Building the Kantorovich potential of six electrons on 11 sites of a honeycomb lattice

A finite lattice model has six electrons, at most one per site. Along two unit vectors at 60°, the sites are A (4,0), B (3,1), C (5,1), D (3,2), E (4,2), F (1,3), G (2,3), H (2,4), J (0,5), K (1,5), L (1,6):

     A
    B   C
     D E
  F G
     H
  J K
     L

The Coulomb pair energy 36/r is rounded to w = 36, 21, 18, 14, 12, 10, 10, 9, 8, 8, 7 at squared distances r² = 1, 3, 4, 7, 9, 12, 13, 16, 19, 21, 27. The mean occupations are ρ = A 0.8, B 0.8, C 0.6, D 0.6, E 0.6, F 0.6, G 0.6, H 0.4, J 0.4, K 0.4, L 0.2. A plan is a mixture of configurations (lists of occupied sites) with these means, and V is the least mean repulsion of any plan. No quantum state with these occupations has less.

The pair energies are
   B  C  D  E  F  G  H  J  K  L
A 36 21 21 18 12 14 10  8  8  7
B    18 36 21 18 21 14 10 10  8
C       21 36 10 14 12  8  9  8
D          36 21 36 21 12 14 10
E             14 21 18 10 12 10
F                36 21 21 18 12
G                   36 18 21 14
H                      21 36 21
J                         36 21
K                            36

Given any potential u on the sites, call a configuration's repulsion minus its sum of u its net energy. If c is the lowest of the 462 net energies, averaging gives V ≥ c + Σ u_i ρ_i. Start from the Hartree potential Σ_{j≠i} w_ij ρ_j, rounded: u = A 92, B 112, C 93, D 135, E 113, F 99, G 125, H 111, J 83, K 95, L 76. The lowest is ACDFHL, with c = 228 − 92 − 93 − 135 − 99 − 111 − 76 = −378, so V ≥ −378 + 633 = 255.

If every lowest configuration has at most k electrons in a set S, but ρ(S) > k, raising u on S by δ gains δ(ρ(S) − k), until a fuller configuration ties. Each step scans many sets for an S with a large gain. It lists the configurations that are lowest, then one that ties with them soonest and its present net energy. A site written twice counts double, and is raised by 2δ.
1. S = ABGK has ρ = 2.6 but gets 1 from ACDFHL. ABEGJL has 3 there, at 237 − 92 − 112 − 113 − 125 − 83 − 76 = −364, so δ = 14/2 = 7. Now u = (99, 119, 93, 135, 113, 99, 132, 111, 83, 102, 76), c = −385, V ≥ 266.2.
2. S = ABCDE has ρ = 3.4 but gets 3 from ABEGJL, ACDFHL, ACDGJL. ABCDGK has 4 there, at 300 − 99 − 119 − 93 − 135 − 132 − 102 = −380, so δ = 5. Now u = (104, 124, 98, 140, 118, 99, 132, 111, 83, 102, 76), c = −400, V ≥ 268.2.
3. S = ABCDEFJ has ρ = 4.4 but gets 4 from ABCDGK, ABEGJL, ACDFHL, ACDGJL. ACDFHJ has 5 there, at 240 − 104 − 98 − 140 − 99 − 111 − 83 = −395, so δ = 5. Now u = (109, 129, 103, 145, 123, 104, 132, 111, 88, 102, 76), c = −420, V ≥ 270.2.
4. S = BDEH has ρ = 2.4 but gets at most 2 from ABCDGK, ABEGJL, ACDFHJ, ACDFHL, ACDGJL. ABDEFK has 3 there, at 295 − 109 − 129 − 145 − 123 − 104 − 102 = −417, so δ = 3. Now u = (109, 132, 103, 148, 126, 104, 132, 114, 88, 102, 76), c = −426, V ≥ 271.4.
5. S = CE has ρ = 1.2 but gets 1 from ABCDGK, ABDEFK, ABEGJL, ACDFHJ, ACDFHL, BCDFHL. ABCEGK has 2 there, at 280 − 109 − 132 − 103 − 126 − 132 − 102 = −424, so δ = 2. Now u = (109, 132, 105, 148, 128, 104, 132, 114, 88, 102, 76), c = −428, V ≥ 271.8.
6. S = FG has ρ = 1.2 but gets 1 from ABCDGK, ABCEGK, ABDEFK, ABEGJL, ACDFHJ, ACDFHL, BCDFHL. ABEFGK has 2 there, at 280 − 109 − 132 − 128 − 104 − 132 − 102 = −427, so δ = 1. Now u = (109, 132, 105, 148, 128, 105, 133, 114, 88, 102, 76), c = −429, V ≥ 272.
7. S = DEGH has ρ = 2.2 but gets 2 from ABCDGK, ABCEGK, ABDEFK, ABEFGK, ABEGJL, ACDFHJ, ACDFHL, BCDFHL. ABEGHJ has 3 there, at 276 − 109 − 132 − 128 − 133 − 114 − 88 = −428, so δ = 1. Now u = (109, 132, 105, 149, 129, 105, 134, 115, 88, 102, 76), c = −431, V ≥ 272.2.
8. S = BCDEFGJ has ρ = 4.2 but gets at most 4 from ABCDGK, ABCEGK, ABDEFK, ABEFGK, ABEGHJ, ABEGJL, ACDFHJ, ACDFHL, ADEFHJ, ADEFHL, BCDFHL. BCDFHJ has 5 there, at 264 − 132 − 105 − 149 − 105 − 115 − 88 = −430, so δ = 1. Now u = (109, 133, 106, 150, 130, 106, 135, 115, 89, 102, 76), c = −435, V ≥ 272.4.
9. S = AABBCCDDEEFFGGHJL has ρ = 10.2 but gets 10 from ABCDGK, ABCEGK, ABDEFK, ABEFGK, ABEGHJ, ABEGJL, ACDFHJ, ADEFHJ, BCDFHJ, BCDFHL. ABCDGJ has 11 there, at 294 − 109 − 133 − 106 − 150 − 135 − 89 = −428, so δ = 7. Now u = (123, 147, 120, 164, 144, 120, 149, 122, 96, 102, 83), c = −505, V ≥ 273.8.

The lowest configurations can now be mixed into ρ, and such a plan attains the bound:
probability | configuration | repulsion | sum of u
0.2 | ABCDGJ | 294 | 799
0.2 | ABCEGK | 280 | 785
0.2 | ABEFGK | 280 | 785
0.2 | ADEFHJ | 264 | 769
0.2 | BCDFHL | 251 | 756
Hence V = 0.2·294 + 0.2·280 + 0.2·280 + 0.2·264 + 0.2·251 = 273.8, which is 42.88 below the mean field, Σ_{i<j} w_ij ρ_i ρ_j = 316.68. Relative to that 42.88, the gap was 44% initially, 13% after step 2, 4.7% after step 5, 3.7% after step 7 and 3.3% after step 8.